Casimir bounds for spins 1/2 on a polyhedron of 2 triangles, 5 quadrilaterals and 1 hexagon

All 10 sites have spin s = 1/2. H = Σ J Sᵢ·Sⱼ over 16 bonds:
J = 2 on 1–2, 1–7, 2–3, 4–5, 4–10, 5–6, 6–10, 8–10, 9–10
J = 1 on 1–5, 2–5, 3–4, 3–9, 6–7, 7–8, 8–9
Bound E₀, the lowest of its 1024 energies, by splitting H into solvable pieces.

Bounds are rounded outwards (lower ones down, upper ones up). Gaps, the slack and its shares come from the printed numbers.

If H is a sum of pieces, E₀ is at least the sum of their lowest eigenvalues. S(A) sums the spins on the sites A, so S(A)² = Σ s(s+1) + 2Σ Sᵢ·Sⱼ. Two such spins of sizes a and b, coupled to c (written a ⊗ b → c), have S(A)·S(B) = [c(c+1) − a(a+1) − b(b+1)]/2. Images are under (1 2)(3 7)(4 6)(8 9).

Minimizing each bond, E₀ ≥ −9×2×(1/2)×(1/2 + 1) − 7×(1/2)×(1/2 + 1) = −18.75. That would need S₅·S(1,2,4,6) = −4×0.75 = −3, below its minimum −1.5.

A star is a site with some of its neighbours. A linear program shares the couplings among stars:
  2 S₁₀·S(4,6,8,9) ≥ −2×(1/2)×(2 + 1) = −3
  S₁·S(2,5,7) ≥ −(1/2)×(3/2 + 1) = −1.25; likewise S₂·S(1,3,5)
  S₃·S(2,4,9) ≥ −(1/2)×(3/2 + 1) = −1.25; likewise S₇·S(1,6,8)
  2 S₅·S(4,6) ≥ −2×(1/2)×(1 + 1) = −2
  S₈·S₉ ≥ −(1/2)×(1/2 + 1) = −0.75
Pairs in several pieces get their full J: 2×1 = 2 on 1–2, 1–7 (and pairs equivalent by symmetry). So E₀ ≥ −3 − 2×1.25 − 2×1.25 − 2 − 0.75 = −10.75. No weights do better: ⟨Sᵢ·Sⱼ⟩ = −0.25 on 1–2, 1–5, 2–5, 3–4, 3–9, 6–7, 7–8, 8–10, 9–10; −0.75 on 1–7, 2–3, 8–9; −0.5 on 4–5, 4–10, 5–6, 6–10 obeys all such inequalities at this energy. But it makes S(8,9,10)² = 2.25 + 2×(−0.75 − 2×0.25) = −0.25, below its minimum 0.75.

Adding triangles:
  S₁·S(2,5,7) ≥ −(1/2)×(3/2 + 1) = −1.25; likewise S₂·S(1,3,5)
  S₃·S(2,4,9) ≥ −(1/2)×(3/2 + 1) = −1.25; likewise S₇·S(1,6,8)
  S₁₀·S(4,6,8) ≥ −(1/2)×(3/2 + 1) = −1.25; likewise S₁₀·S(4,6,9)
  2 S₅·S(4,6) ≥ −2×(1/2)×(1 + 1) = −2
  0.5 S(8,9,10)² ≥ 0.5×(1/2)×(3/2) = 0.375
Pairs in several pieces get their full J: 2×1 = 2 on 1–2, 1–7, 4–10, 8–10 (and pairs equivalent by symmetry). Subtract the squares' s(s+1) terms, 1.5×0.75 = 1.125. So E₀ ≥ −2×1.25 − 2×1.25 − 2×1.25 − 2 + 0.375 − 1.125 = −10.25. Bicliques such as S(1,6)·S(5,7) gain nothing.

S(A)², S(B)² and S(A)·S(B) commute, so mixed pieces are solvable too, bonded or not:
  2 S₁₀·S(4,6,8,9) + (1/4) S(4,6,8,9)² is least at 1/2 ⊗ 2 → 3/2: 2×(−3/2) + (1/4)×6 = −3/2
  (2/3) S₁·S(2,5,7) + (1/9) S(2,5,7)² is least at 1/2 ⊗ 3/2 → 1: (2/3)×(−5/4) + (1/9)×(15/4) = −5/12 [2 images]
  (1/3) S(1,2)·S(3,7) + (1/3) S(1,2)² is least at 1 ⊗ 1 → 0: (1/3)×(−2) + (1/3)×2 = 0
  S₃·S(2,4,9) ≥ −(1/2)×(3/2 + 1) = −5/4; likewise S₇·S(1,6,8)
  −(1/2) S(4,6)·S(8,9) − (5/4) S(4,6)² + (1/4) S(8,9)² is least at 1 ⊗ 1 → 2: −(1/2)×1 − (5/4)×2 + (1/4)×2 = −5/2
  −(2/9) S₃·S(1,5) + (1/18) S(1,5)² is least at 1/2 ⊗ 1 → 3/2: −(2/9)×(1/2) + (1/18)×2 = 0 [2 images]
  S(4,5,6)² ≥ (1/2)×(3/2) = 3/4
  −(1/3) S₁·S₃ ≥ −(1/3)×(1/2)×(1/2) = −1/12; likewise S₂·S₇
Pairs in several pieces get their full J: 3×2/3 = 2 on 1–2; 1/3 + 2/9 − 2/9 − 1/3 = 0 on 1–3; 2/3 + 2/9 + 1/9 = 1 on 1–5; 1 + 2/3 + 1/3 = 2 on 1–7; 2/9 − 2/9 = 0 on 3–5; 2 + 1/2 − 5/2 = 0 on 4–6; 1/2 − 1/2 = 0 on 4–8, 4–9; 2×1/2 = 1 on 8–9 (and pairs equivalent by symmetry). Subtract the squares' s(s+1) terms, (32/9)×(3/4) = 8/3. So E₀ ≥ −3/2 − 2×5/12 − 2×5/4 − 5/2 + 3/4 − 2×1/12 − 8/3 = −113/12.

Any state's mean energy bounds E₀ from above. A collinear state with 3, 5, 7, 10 down frustrates 1–2, 8–9 and gives −8×0.5 − 6×0.25 + 0.25 + 0.5 = −4.75. In a coupled state Sᵢ acts as gᵢS(A) (projection theorem), with g = 1 at first. Joining A to B adds the energy K times the product S(A)·S(B), where K = Σ J gᵢgⱼ over the bonds between them:
  Align S(2,7) to 1: g = 1/2.
  Align S(3,8) to 1: g = 1/2.
  Align S(4,6) to 1: g = 1/2.
  Align S(5,10) to 1: g = 1/2.
  S(3,8) with S₉, 1 ⊗ 1/2 → 1/2: product (0.75 − 2 − 0.75)/2 = −1, K = 2×1×(1/2) = 1, energy −1; g scales by (2 − 1)/0.75 = 4/3 and −1/3.
  S₁ with S(3,8,9), 1/2 ⊗ 1/2 → 1: product (2 − 0.75 − 0.75)/2 = 0.25, K = 0, energy 0; g scales by 1/2 and 1/2.
  S(1,3,8,9) with S(2,7), 1 ⊗ 1 → 0: product (0 − 2 − 2)/2 = −2, K = 2×2×(1/2)×(1/2) + 2×(1/3)×(1/2) + 1×(1/3)×(1/2) = 1.5, energy −3.
  S(4,6) with S(5,10), 1 ⊗ 1 → 0: product (0 − 2 − 2)/2 = −2, K = 4×2×(1/2)×(1/2) = 2, energy −4.
So E₀ ≤ −1 − 3 − 4 = −8, with S = 0.

method | certified E₀ | relative gap to −8.6282
16 bonds | ≥ −18.7500 | 117%
+ 54 stars | ≥ −10.7500 | 25%
+ 2 triangles | ≥ −10.2500 | 19%
+ 5 bicliques | ≥ −10.2500 | 19%
12 pieces as above | ≥ −9.4167 | 9.1%
best mixed pieces found (0.6 s) | ≥ −9.2165 | 6.8%
SDP, ⟨O†O⟩ ≥ 0 for O linear in the spins (25 moments, <0.1 s) | ≥ −15.2413 | 77%
SDP, O quadratic (351 moments, 0.2 s) | ≥ −8.6966 | 0.79%
collinear | ≤ −4.7500 | 45%
coupled | ≤ −8.0000 | 7.3%
diagonalization (blocks ≤ 90, <0.1 s) | −8.6283 to −8.6282 | 0

Uncertified ⟨Sᵢ·Sⱼ⟩, averaged over images, in the ground state (coupled state in brackets): −0.420 (−0.500) on 1–2, −0.051 (0.000) on 1–5, −0.462 (−0.417) on 1–7, −0.175 (0.000) on 3–4, −0.438 (−0.417) on 3–9, −0.482 (−0.500) on 4–5, −0.454 (−0.500) on 4–10, −0.392 (−0.500) on 8–9, −0.120 (0.000) on 8–10. The last split's slack, −8.6282 + 9.4167 = 0.7885, divides among its pieces by how far their means in that state (from unrounded correlations) exceed their minima:
piece | mean | minimum | share with images
S₃·S(2,4,9) | −1.075 | −1.25 | 44%
(2/3) S₁·S(2,5,7) + (1/9) S(2,5,7)² | −0.323 | −5/12 | 24%
−0.5 S(4,6)·S(8,9) − 1.25 S(4,6)² + 0.25 S(8,9)² | −2.431 | −2.5 | 9%
−(1/3) S₁·S₃ | −0.057 | −1/12 | 7%
S(4,5,6)² | 0.801 | 0.75 | 6%
−(2/9) S₃·S(1,5) + (1/18) S(1,5)² | 0.017 | 0 | 4%
(1/3) S(1,2)·S(3,7) + (1/3) S(1,2)² | 0.026 | 0 | 3%
2 S₁₀·S(4,6,8,9) + 0.25 S(4,6,8,9)² | −1.483 | −1.5 | 2%
Rounding makes the shares total 99%.

Diagonalization finds S = 0 for the ground state. It puts other total spins, led by 1, above −8.3580, so at least 0.2702 higher.